Spectral gap of a quantum graph with nine vertices and 14 wires

The wires are BE, BH, DG, EG of length 1; AB, AC, AD, CF, DE, EF of length 2; CH, DH, FI, GH of length 3. The Hamiltonian is −d²/dx², with ψ continuous and outgoing slopes that add up to zero at each vertex, so λ₁ = 0. Bound the gap λ₂. Which wire's length matters most?

Bounds are rounded outwards (lower ones down, upper ones up). Percentages and ratios come from the printed bounds.

Cutting FI disconnects the graph, so rearrangement compares it only with an interval of the same length 28 (Nicaise): λ₂ ≥ π²/784 ≥ 0.0125.

From above, take ψ linear on each wire, with A = −2, B = −2, C = 1, D = −2, E = −1, F = 5, G = −2, H = −2, I = 12.

wire | ℓ | ∫ψ′² | ∫ψ | ∫ψ²
AB | 2 | 0 | −4 | 8
AC | 2 | 9/2 | −1 | 2
AD | 2 | 0 | −4 | 8
BE | 1 | 1 | −3/2 | 7/3
BH | 1 | 0 | −2 | 4
CF | 2 | 8 | 6 | 62/3
CH | 3 | 3 | −3/2 | 3
DE | 2 | 1/2 | −3 | 14/3
DG | 1 | 0 | −2 | 4
DH | 3 | 0 | −6 | 12
EF | 2 | 18 | 4 | 14
EG | 1 | 1 | −3/2 | 7/3
FI | 3 | 49/3 | 51/2 | 229
GH | 3 | 0 | −6 | 12
all | 28 | 157/3 | 3 | 326

With its mean removed, λ₂ ≤ (157/3)/(326 − 3²/28) = 4396/27357 ≤ 0.1607.

On all such functions, ∫ψ′² − 0.15∫ψ² has the diagonal (1.2, 2.3, 0.9833, 1.933, 2.7, 0.9833, 2.083, 1.5, 0.1833) and the off-diagonals −1.025 for ℓ = 1, −0.55 for ℓ = 2 and −0.4083 for ℓ = 3. Of its pivots 1.20, 2.05, 0.700, 1.54, 1.82, 0.206, −2.76, 5.30, 0.019, one is negative, so these functions' gap exceeds 0.15. The rest of a general ψ vanishes at the vertices, adds its energy without a cross term, and costs at least π²/9. By Cauchy–Schwarz, 1/λ₂ ≤ 1/0.15 + 9/π², so λ₂ ≥ 0.1319. Dividing the wires into equal elements, the same two arguments give:

length | nodes | lower | upper | width/upper | time
1 | 23 | 0.1433 | 0.1456 | 1.6% | 2 ms
1/2 | 51 | 0.14368 | 0.14422 | 0.37% | 3 ms
1/4 | 107 | 0.14375 | 0.14389 | 0.097% | 8 ms
1/8 | 219 | 0.143774 | 0.143808 | 0.024% | 30 ms

On a wire of length ℓ, a solution of energy k² is fixed by its end values, which allows an exact count. The number of levels below k² is Σ⌊kℓ/π⌋ plus the number of negative Gaussian pivots of the vertex matrix with diagonal Σ cot kℓ and off-diagonals −1/sin kℓ.

Here every kℓ is below π, so only the pivots count.

k | pivots, A to I | count
0.37918 | 3.17, 5.41, 1.82, 4.02, 4.80, 0.487, −8.46, 13.8, 2.4×10⁻⁵ | 1
0.37919 | 3.17, 5.41, 1.82, 4.02, 4.80, 0.487, −8.46, 13.8, −3.4×10⁻⁵ | 2

The count alone gives 0.1437774 ≤ λ₂ ≤ 0.1437851, and its lower bound is 12 times the first one.

Shortening a wire cannot lower λ₂. Here each in turn loses a length of 1/2.

wire | trial ψ at its vertices | new λ₂ ≥ | new λ₂ ≤ | change of midpoint
FI | 5, 12 | 0.17099 | 0.17100 | +19%
EF | −1, 5 | 0.15811 | 0.15812 | +10%
CF | 1, 5 | 0.15153 | 0.15154 | +5.4%
AC | −2, 1 | 0.14593 | 0.14594 | +1.5%
CH | 1, −2 | 0.14567 | 0.14568 | +1.3%
BE | −2, −1 | 0.14525 | 0.14526 | +1.0%
DE | −2, −1 | 0.14513 | 0.14514 | +0.94%
EG | −1, −2 | 0.14624 | 0.14625 | +1.7%
AB | −2, −2 | 0.14443 | 0.14444 | +0.45%
AD | −2, −2 | 0.14486 | 0.14487 | +0.75%
BH | −2, −2 | 0.14495 | 0.14496 | +0.82%
DG | −2, −2 | 0.14486 | 0.14487 | +0.75%
DH | −2, −2 | 0.14520 | 0.14521 | +0.99%
GH | −2, −2 | 0.14506 | 0.14507 | +0.89%

Among these, the largest rise is 19%, for FI.